Coupled CH₃ and CD₃ tops in cumene

In cumene (SMILES CC(C)c1ccccc1), with the dihedral H–C–C–C near 0°, top 1 is a CH₃ on C and top 2 a CD₃ on C. Let φᵢ be top i's angle from the potential's minimum, right-handed about the bond that points out to it. With pᵢ = −i∂/∂φᵢ, yᵢ = 1 − cos 3φᵢ and sᵢ = sin 3φᵢ, the model on the torus is, in cm⁻¹,

H = 5.33p₁² + 2.69p₂² + 611y₁ + 611y₂ + 82y₁y₂ − 93s₁s₂.

The potential was fitted to MP2/def2-TZVP energies of relaxed structures (rms error 20 cm⁻¹), and the kinetic terms come from the moments of inertia; the rounded numbers define H. Each pᵢ is conserved modulo 3. Let E(σ₁,σ₂) be the lowest level with pᵢ ≡ σᵢ, and bound E(0,0), E(1,0), E(0,1), E(1,1) and E(1,−1) well enough to order them. All claims are about this model, not about experiment.

Bounds, including derived ones and the separated tops' levels, are rounded outwards (lower ones down, upper ones up), unless marked ≈. The percentage comes from the printed numbers.

First separate the tops, using 82y₁y₂ ≥ 0 and −93s₁s₂ ≥ −46.5(s₁² + s₂²). Then H ≥ h₁ + h₂, with h₁ = 5.33p₁² + 611y₁ − 46.5s₁² and h₂ = 2.69p₂² + 611y₂ − 46.5s₂². Plane waves with a bounded tail give their two lowest levels from below: h₁ has 109.864 and 325.893 for σ = 0, and 109.864 and 325.892 for σ = ±1; h₂ has 78.409 and 233.501 for σ = 0, and 78.409 and 233.501 for σ = ±1. The sum of the two tops' lowest levels bounds a sector's lowest level. The smaller sum with one top excited, β, bounds its next level.

In every sector the separable bound is 188.273, and β = 343.365.

Against the upper bound E(0,0) ≤ 202.547359 found below, this is 14.3 too low (7.1% of E(0,0), in 400 ms), whereas the product state closest to the last Ritz vector below gives E(0,0) ≤ 203.01, 0.46 higher. Switching on one coupling at a time (uncertified), 82y₁y₂ moves the level by 0.57 and leaves a slack of 0.57; −93s₁s₂ moves the level by −0.47 and leaves a slack of 14.

In waves with pᵢ = σᵢ + 3kᵢ, the diagonal is the kinetic energy plus 1304, and the elements for a step in (p₁, p₂) are −346.5 for ±(3, 0), −346.5 for ±(0, 3), 43.75 for ±(3, 3) and −2.75 for ±(3, −3). Keep |kᵢ| ≤ M. The Ritz vector's mean and variance, evaluated exactly, go into Temple's inequality with β. In the table it first beats the separable bound at M = 4, where it is 203.096 − 563.04/(343.365 − 203.096) ≈ 199.08 for E(0,0). Differences between sectors are taken before the levels' bounds are rounded.

M | E(0,0) | E(1,0) − E(0,0) | E(0,1) − E(0,0) | E(1,1) − E(1,−1) | time
1 | no bound | no bound | no bound | no bound | 10 ms
2 | [19, 241] | [−230, 223] | [−226, 223] | [−239, 239] | 20 ms
3 | [175, 209] | [−35, 33] | [−34, 34] | [−38, 38] | 30 ms
4 | [199.0, 203.1] | [−4.4, 4.1] | [−4.6, 4.2] | [−6, 6] | 80 ms
5 | [202.25, 202.59] | [−0.35, 0.33] | [−0.43, 0.35] | [−0.47, 0.47] | 80 ms
6 | [202.531, 202.549] | [−0.018, 0.018] | [−0.026, 0.019] | [−0.028, 0.028] | 100 ms
7 | [202.54680, 202.54740] | [−0.0006, 0.0006] | [−0.0010, 0.0007] | [−0.0011, 0.0011] | 200 ms
8 | [202.547345, 202.547360] | [−1.0×10⁻⁵, 1.8×10⁻⁵] | [−2.6×10⁻⁵, 1.5×10⁻⁵] | [−2.7×10⁻⁵, 2.7×10⁻⁵] | 200 ms
9 | [202.547358, 202.547359] | [3.74×10⁻⁶, 4.19×10⁻⁶] | [−4.6×10⁻⁷, 2.3×10⁻⁷] | [−4.8×10⁻⁷, 4.8×10⁻⁷] | 200 ms
10 | [202.547358, 202.547359] | [3.9631×10⁻⁶, 3.9680×10⁻⁶] | [−4.9×10⁻⁹, 3.5×10⁻⁹] | [−6×10⁻⁹, 6×10⁻⁹] | 400 ms
11 | [202.547358, 202.547359] | [3.9655×10⁻⁶, 3.9656×10⁻⁶] | [8.02×10⁻¹⁰, 8.74×10⁻¹⁰] | [−6×10⁻¹¹, 6×10⁻¹¹] | 500 ms
12 | [202.547358, 202.547359] | [3.9655×10⁻⁶, 3.9656×10⁻⁶] | [8.5260×10⁻¹⁰, 8.5307×10⁻¹⁰] | [−3.4×10⁻¹³, 3.4×10⁻¹³] | 600 ms
13 | [202.547358, 202.547359] | [3.9655×10⁻⁶, 3.9656×10⁻⁶] | [8.5293×10⁻¹⁰, 8.5295×10⁻¹⁰] | [−1.7×10⁻¹⁵, 1.7×10⁻¹⁵] | 900 ms

The sign of E(1,0) − E(0,0) is fixed at M = 9, the sign of E(0,1) − E(0,0) is fixed at M = 11 and the sign of E(1,1) − E(1,−1) stays open. The splitting E(1,0) − E(0,0) is 118.88 to 118.89 kHz. For independent tops the splittings would add; here the mean of E(1,±1) departs from that by an amount in [−2.2×10⁻¹⁵, 2.3×10⁻¹⁵].

Gaps and ratios use the printed bounds unless stated. Intermediate decimals and uncertified values are each rounded from full precision. The conclusions use the row M = 13.